⁹Li in the p3/2–p1/2 shell model with a contact force

⁹Li is modelled as one proton and four neutrons outside an inert ⁴He core, in the finite basis of the orbits 0p3/2 and 0p1/2 at ε = 0 and 3 MeV. They interact only through the contact force −C b³ δ(r₁ − r₂), for oscillator orbitals of length b, with C = 80 MeV for pairs of isospin 0 and 60 MeV for isospin 1. Bound the ground-state energy E, the lowest of 21 levels.

Bounds are rounded outwards (lower ones down, upper ones up). Gaps come from the printed numbers.

Diagonal elements of the interaction V, in MeV:
p3/2–p3/2, J = 0…3: −3.17, −2.54, −0.63, −2.54
p3/2–p1/2, J = 1, 2: −4.23, −2.54 (T = 0) and 0, −1.27 (T = 1)
p1/2–p1/2, J = 0, 1: −1.59, −2.12
Between J = 0 pairs in p3/2, p1/2, V ≈ [−3.17, −2.24; −2.24, −1.59].

Average over all determinants of protons (p3/2)¹, neutrons (p3/2)⁴. Pair counts times means of the unrounded V, isospin 0 then 1, are 2.5·(−2.540) + 7.5·(−1.058) for p3/2–p3/2. With Σε = 0, this centroid gives E ≤ −14.28.

H is the sum over 10 pairs of V + (ε₁ + ε₂)/4, whose lowest eigenvalues, with their (J, T), are at least −5.876 (1, 0), −4.356 (0, 1), −2.540 (3, 0) and −1.790 (2, 0). So E ≥ 10·(−5.876) ≥ −58.76. By Sasaki's bound one pair state holds at most (5 − 1)/2 = 2 pairs, so filling the multiplets gives E ≥ 6·(−5.876) + 4·(−4.356) ≥ −52.68.

Minimizing ⟨H⟩ over two-body density matrices that obey necessary conditions gives a lower bound. Coupled to good angular momentum, the matrix has 15 entries, with ⟨T²⟩ ≥ 15/4. D, Q and G require ⟨O†O⟩ ≥ 0 for O = aa, a†a† and a†a, and T1 and T2 require ⟨O†O + OO†⟩ ≥ 0 for a†a†a† and a†a†a, in blocks labelled by the rank and isospin of O. Where a row's optimum clearly violates a block not yet imposed, one is named. The last row gives up isospin averaging, to fix exactly Z = 1 valence proton.
conditions | blocks, largest size | E ≥ | gap | violated eigenvalue | time
D | 6, 3 | −47.36 | 1431% | G(1, 0): −1.3 | 10 ms
DQ | 12, 3 | −47.36 | 1431% | G(1, 0): −1.3 | 20 ms
DG | 14, 4 | −21.29 | 225% | T2(5/2, 1/2): −0.15 | 20 ms
DQG | 20, 4 | −21.29 | 225% | T2(5/2, 1/2): −0.15 | 20 ms
+T1 | 27, 5 | −19.62 | 147% | T2(3/2, 1/2): −0.019 | 30 ms
+T2 | 36, 17 | −19.52 | 143% | – | 80 ms
+sharp Z | 40, 33 | −16.88 | 20% | – | 0.2 s
From above, Hartree–Fock (60 ms) gives −14.73 and diagonalization (21 states, 8 ms) gives −16.44. So −16.88 ≤ E ≤ −16.44 MeV, with the lower bound from the +sharp Z row, whose own certificate isn't printed. Gaps to that upper bound are shares of 2.16 MeV, the trial state's gain below the centroid.

In the trial state, the DQG certificate's squares make up its gap of 4.85 MeV (D 51%, G 49%, Q under 1%). Of its 8 G blocks, these matter most. Listed, from unrounded values, are the lowest eigenvalue at the DQ optimum, the MeV lost if the block is dropped, its squares' value in the trial state, and the main transitions in its leading square.
block | eigenvalue | loss | value | transitions
(1, 0) | −1.31 | 10 | 2.31 | 51% p1/2→p3/2, 39% p3/2→p3/2, 8% p3/2→p1/2
(2, 0) | −0.58 | 0.024 | 0.07 | 81% p3/2→p3/2, 18% p1/2→p3/2

The orbits' occupations (uncertified), and the number of pairs in the fullest J = 0 isotriplet, with I the total spin:
optimum | p3/2 | p1/2 | pairs | ⟨I²⟩
DQ | 3.81 | 1.19 | 7.50 | −40.6
DQG | 4.32 | 0.68 | 1.36 | 0.01
+T1 | 4.25 | 0.75 | 1.54 | 0.0
+T2 | 4.20 | 0.80 | 1.47 | 0.1
Hartree–Fock | 4.73 | 0.27 | 1.13 | 5.2
diagonalization | 4.49 | 0.51 | 1.29 | 3.8
The +T2 optimum is still no state, as an odd number of nucleons has ⟨I²⟩ ≥ 3/4.

Neighbouring nuclei, with the same H, have these two lower bounds and upper bound:
nucleus | DQG | +T2, proton number fixed exactly | E ≤
⁷Li | −11.31 | −10.56 | −10.26
⁸Li | −17.06 | −13.08 | −12.25
⁹Li | −21.29 | −16.88 | −16.44
¹⁰Li | −23.66 | −17.49 | −17.48
Removing a neutron from ⁹Li changes E by 3.36 to 4.63 MeV. E(⁸Li) + E(¹⁰Li) − 2E(⁹Li) is between 2.31 and 4.03, so ⁹Li lies below its neighbours' mean.